Certifying the spin gap of a C₁₄H₁₄ hydrocarbon with one hexagon in the Pariser–Parr–Pople model

The molecule is C₁₄H₁₄, with the SMILES C=CC(C=C)=CC=Cc1ccccc1. Its 14 carbons, numbered in that order, have one π orbital each, and the 14 bonds are 1–2–3–4–5, 6–7–…–14, 3–6 and 9–14. The Hamiltonian is H = −Σ tᵢⱼhᵢⱼ + U Σ nᵢ↑nᵢ↓ + Σ Vᵢⱼ(nᵢ − 1)(nⱼ − 1), where hᵢⱼ = Σσ (c†ᵢσ cⱼσ + h.c.) hops along a bond. The hopping tᵢⱼ is 2.6 eV on 1–2, 3–6, 4–5 and 7–8, 2.2 eV on 2–3, 3–4, 6–7 and 8–9, and 2.4 eV on the other bonds, with U = 11.13 eV. The geometry is idealized as flat, with bonds of 1.4 Å, regular rings, radial bonds from the rings and 120° angles in the chains; 1–2–3–4, 6–3–4–5, 2–3–6–7, 3–6–7–8, 6–7–8–9 and 7–8–9–14 are trans. The last sum has each pair of atoms once. At r Å apart, Vᵢⱼ is the Mataga–Nishimoto form U/(1 + Ur/14.4) rounded to 0.01 eV, which at the shortest distances gives 5.35 eV at 1.40 Å, 3.87 eV at 2.425 Å and 3.52 eV at 2.80 Å.

For 14 π electrons in this finite lattice model, E(M) is the lowest energy with Sᶻ = M, that is, with total spin at least M. Is the ground state a singlet, and by what margin?

Bounds are rounded outwards (lower ones down, upper ones up). Gaps and percentages come from the rounded numbers.

The Hückel levels are ±5.161, ±4.753, ±3.548, ±2.600, ±2.400, ±2.382 and ±0.977 eV, so 14 free electrons close a shell below a gap of 1.954 eV. Atom by atom, the frontier orbitals are (0.36, 0.14, −0.37, 0.14, 0.36, −0.37, 0.27, 0.42, −0.14, −0.22, 0.05, 0.24, 0.05, −0.22) at −0.977 eV and (0.36, −0.14, −0.37, −0.14, 0.36, 0.37, 0.27, −0.42, −0.14, 0.22, 0.05, −0.24, 0.05, 0.22) at 0.977 eV. Atoms 1, 3, 5, 7, 9, 11 and 13 form one sublattice, against seven in the other, so Ovchinnikov's rule suggests S = 0.

Free electrons have −43.64 eV at M = 0 and −41.69 eV at M = 1. With the interaction, matrix-product states of bond dimension 200 give E(0) ≤ −26.659 eV and E(1) ≤ −25.138 eV.

The trial states suggest Δ = E(1) − E(0) ≈ 1.521 eV, but a positive lower bound on Δ needs a lower bound on E(1) above −26.659 eV. We minimize ⟨H⟩ over moments for which ⟨A†B⟩ is a positive semidefinite matrix, and verify the dual solution in interval arithmetic. The sector enters as ⟨A†Z⟩ = 0 for Z = Σnᵢ − 14 and, for M = 1, the total Sᶻ − 1. Moments are averaged over particle–hole conjugation. Rung 0 draws A and B from 1, cᵢσ, nᵢ, nᵢ↑nᵢ↓, cᵢ↑cᵢ↓ and the spins Sᵢ, and each later rung adds a family, all together with adjoints, spin-rotated images and i ↔ j.

rung | added | moments | seconds | E(0) ≥ | E(1) ≥ | Δ ≥ | Δ ≤
0 | – | 427 and 756 | 0.6 | −43.641 | −41.688 | −15.029 | 18.503
1 | nᵢ↓cᵢ↑ on the 14 atoms | 560 and 1029 | 0.9 | −30.728 | −29.586 | −2.927 | 5.590
2 | c†ᵢσ cⱼσ′ and cᵢσ cⱼσ′ on the 14 bonds | 1226 and 2608 | 11 | −28.391 | −26.978 | −0.319 | 3.253
3 | Sᶻᵢcⱼ↑ + S⁻ᵢcⱼ↓ on the 14 bonds | 1712 and 3580 | 20 | −27.581 | −26.342 | 0.317 | 2.443

Rung 3 is the first to prove Δ > 0, and the last bracket is 140% as wide as the expected gap. So the ground state is a singlet, as the sublattice count suggested, and these bounds put every other spin at least 0.317 eV higher. The differences of each rung's two lower bounds, 1.142, 1.413 and 1.239 eV from rung 1 on, are only estimates. At rung 1, a rotation-invariant mixture with only ⟨S²⟩ ≥ 2 has 560 moments and gives E(1) ≥ −30.728 eV, a loss of 1.142 eV.

Some uncertified moments at rung 3, beside the trial states', are:

moment | M = 0, optimum | M = 0, trial | M = 1, optimum | M = 1, trial
⟨Sᶻ₁⟩ | 0.000 | 0.000 | 0.145 | 0.176
⟨Sᶻ₂⟩ | 0.000 | 0.000 | −0.012 | −0.038
⟨Sᶻ₃⟩ | 0.000 | 0.000 | 0.132 | 0.190
⟨Sᶻ₄⟩ | 0.000 | 0.000 | −0.012 | −0.038
⟨Sᶻ₅⟩ | 0.000 | 0.000 | 0.145 | 0.176
⟨Sᶻ₆⟩ | 0.000 | 0.000 | 0.135 | 0.166
⟨Sᶻ₇⟩ | 0.000 | 0.000 | 0.049 | 0.022
⟨Sᶻ₈⟩ | 0.000 | 0.000 | 0.167 | 0.237
⟨h₁₂⟩ | 1.612 | 1.653 | 1.442 | 1.446
⟨h₂₃⟩ | 0.716 | 0.633 | 0.878 | 0.879
⟨h₃₄⟩ | 0.711 | 0.627 | 0.876 | 0.879
⟨h₃₆⟩ | 1.388 | 1.467 | 0.977 | 0.751
⟨h₄₅⟩ | 1.612 | 1.653 | 1.442 | 1.447
⟨h₆₇⟩ | 0.861 | 0.709 | 1.113 | 1.209
⟨h₇₈⟩ | 1.462 | 1.554 | 1.151 | 1.050
⟨h₈₉⟩ | 0.763 | 0.626 | 0.890 | 0.808